Two-sided bounds for a Dirac particle in an inverse square root

In the continuum in two dimensions (ħ = c = 1, unit mass), the radial Dirac equations are G′ + κG/r = (1 + E − V)F and F′ − κF/r = (1 − E + V)G, with V = −0.5/√r. Bound the lowest level above −1 for κ = −1/2, κ = −3/2 and κ = 1/2. Errors are relative to the binding energy 1 − E.

Bounds are rounded outwards (lower ones down, upper ones up). Errors come from the printed numbers.

Eliminating F shows that Q = ∫[(G′ + κG/r)²/(1 + E − V) + (1 − E + V)G²] dr vanishes on an eigenfunction. Its denominator is positive for E > −1, as V ≤ 0. Completing the square with any guess y(r) for −F/G gives Q ≥ ∫(1 + y²)(L − E)G² dr, where L = V + (1 − y² + y′ − 2κy/r)/(1 + y²). So E ≥ inf L. Since Q falls as E rises, any G with Q < 0 at a trial energy under 1 puts a level below it (Talman's minimax). Averages are taken in G². From a simple start, and with coefficients from convex optimization, each step adds the term that does best and can be rounded and proved in interval arithmetic, with near ties going to the shorter formula. A few of the others, picked by rank, are compared with it, using unrounded and uncertified optima. The tables give L at a few radii, the lower bound's error, and the time to round and prove it. Errors are measured from the middle of a validated node count's interval.

Take κ = −1/2.
1. With y = 0.25, L = V + (0.9375 + 0.25/r)/1.0625 ≥ 0.616, tightest at r ≈ 0.89.
2. Adding 1/(1 + r) removes 91% of the error. That gain would be 92% as large with e^(−r) and 51% with e^(−0.2r). With y = 0.33 − 0.232/(1 + r), y′ + y/r = 0.33/r − 0.232/(r(1 + r)²) and L ≥ 0.6694, tightest at r ≈ 2.0.
3. Adding e^(−10r) removes 50% of the error. That gain would be 87% as large with r/(4 + r²) and 18% with r e^(−2r). With y = 0.33 − 0.2419/(1 + r) − 0.046e^(−10r), y′ + y/r = 0.33/r − 0.2419/(r(1 + r)²) + 0.046(10 − 1/r)e^(−10r) and L ≥ 0.6719, tightest at r ≈ 0.39 and 2.0.
4. Adding r e^(−0.5r) removes 56% of the error. That gain would be 99% as large with r/(4 + r²) and 1.2% with √r. With y = 0.354 − 0.265/(1 + r) − 0.049e^(−10r) − 0.0192r e^(−0.5r), y′ + y/r = 0.354/r − 0.265/(r(1 + r)²) + 0.049(10 − 1/r)e^(−10r) + 0.0096(r − 4)e^(−0.5r) and L ≥ 0.6733, tightest at r ≈ 0.46 and 2.4.
A node count gives 0.674417 < E < 0.674418.
step | L(0.2) | L(0.72) | L(1.7) | L(3.2) | L(6) | error | time
1 | 0.941 | 0.620 | 0.637 | 0.676 | 0.717 | 18% | 20 ms
2 | 0.6743 | 0.6740 | 0.6696 | 0.6722 | 0.6837 | 1.5% | 0.1 s
3 | 0.6814 | 0.6747 | 0.6723 | 0.6743 | 0.6851 | 0.77% | 0.2 s
4 | 0.6895 | 0.6744 | 0.6736 | 0.6734 | 0.6740 | 0.34% | 0.4 s
G = √r e^(−0.49r) has ⟨V⟩ = −7√2 √π/40 ≈ −0.438660 and ⟨0.49²/(1.676 − V)⟩ ≈ 0.114565, whose sum is below −0.324, so E ≤ 0.676 (0.49%). G = √r e^(−0.523√(r² + 0.16)) has ⟨V⟩ ≈ −0.4408778 and ⟨(0.523r/√(0.16 + r²))²/(1.67486 − V)⟩ ≈ 0.1157359, whose sum is below −0.32514, so E ≤ 0.67486 (0.14%). The Schrödinger equation gives about 0.67717, rest mass included, which these bounds exclude even without the node count.

Take κ = −3/2.
1. With y = 0.18, L = V + (0.9676 + 0.54/r)/1.0324 ≥ 0.8177, tightest at r ≈ 4.4.
2. Adding 1/(5 + r) removes 95% of the error. That gain would be 96% as large with e^(−0.2r). With y = 0.252 − 0.804/(5 + r), y′ + 3y/r = 0.756/r − 0.804(15 + 2r)/(r(5 + r)²) and L ≥ 0.82682, tightest at r ≈ 2.8 and 8.9.
3. Adding r/(0.5 + r) removes 70% of the error. That gain would be 99.9% as large with r/(0.25 + r²). With y = 0.17 − 0.685/(5 + r) + 0.07573r/(0.5 + r), y′ + 3y/r = 0.51/r − 0.685(15 + 2r)/(r(5 + r)²) + 0.30292(2 + 3r)/(1 + 2r)² and L ≥ 0.82715, tightest at r ≈ 2.0 and 6.2.
A node count gives 0.8272925 < E < 0.8272926.
step | L(1) | L(3) | L(5.2) | L(8.1) | L(10) | error | time
1 | 0.9603 | 0.8229 | 0.8186 | 0.8261 | 0.8314 | 5.6% | 20 ms
2 | 0.8437 | 0.82683 | 0.82700 | 0.82684 | 0.82685 | 0.27% | 0.1 s
3 | 0.82850 | 0.82725 | 0.82718 | 0.82726 | 0.82757 | 0.083% | 0.1 s
G = r^(3/2) e^(−0.35r) has ⟨V⟩ = −√70 √π/64 ≈ −0.2317096 and ⟨0.35²/(1.82784 − V)⟩ ≈ 0.0595410, whose sum is below −0.17216, so E ≤ 0.82784 (0.32%). G = r^(3/2) e^(−0.385√(r² + 4)) has ⟨V⟩ ≈ −0.23216902 and ⟨(0.385r/√(4 + r²))²/(1.827371 − V)⟩ ≈ 0.05953930, whose sum is below −0.172629, so E ≤ 0.827371 (0.045%).

Take κ = 1/2.
1. With y = −0.3, L = V + (0.91 + 0.3/r)/1.09 ≥ 0.607, tightest at r ≈ 1.2.
2. Adding r/(0.5 + r) removes 98% of the error. That gain would be 99% as large with 1/(0.2 + r). With y = −2.22 + 2.44r/(0.5 + r), y′ − y/r = 2.22/r − 9.76r/(1 + 2r)² and L ≥ 0.817, tightest at r ≈ 1.2 and 5.2.
3. Adding r/√(0.04 + r²) removes 50% of the error. That gain would be 73% as large with r e^(−5r). With y = −6.4 + 2.4r/(0.5 + r) + 4.212r/√(0.04 + r²), y′ − y/r = 6.4/r − 9.6r/(1 + 2r)² − 526.5r²/(1 + 25r²)^(3/2) and L ≥ 0.8191, tightest at r ≈ 4.8.
A node count gives 0.821200 < E < 0.821201.
step | L(0.8) | L(2.6) | L(4.7) | L(7.6) | L(10) | error | time
1 | 0.620 | 0.631 | 0.663 | 0.690 | 0.704 | 120% | 20 ms
2 | 0.8285 | 0.8195 | 0.8172 | 0.8185 | 0.8212 | 2.3% | 0.1 s
3 | 0.8268 | 0.8215 | 0.8191 | 0.8213 | 0.8246 | 1.2% | 0.3 s
G = r^(3/2) e^(−0.38r) has ⟨V⟩ = −√19 √π/32 ≈ −0.2414359 and ⟨(2/r − 0.38)²/(1.82141 − V)⟩ ≈ 0.0628373, whose sum is below −0.17859, so E ≤ 0.82141 (0.12%).

Without the node counts, the best bounds above put E(−3/2) − E(−1/2) between 0.1522 and 0.1541, and E(1/2) − E(−3/2) between −0.0083 and −0.0057, which fixes the sign of this spin–orbit splitting.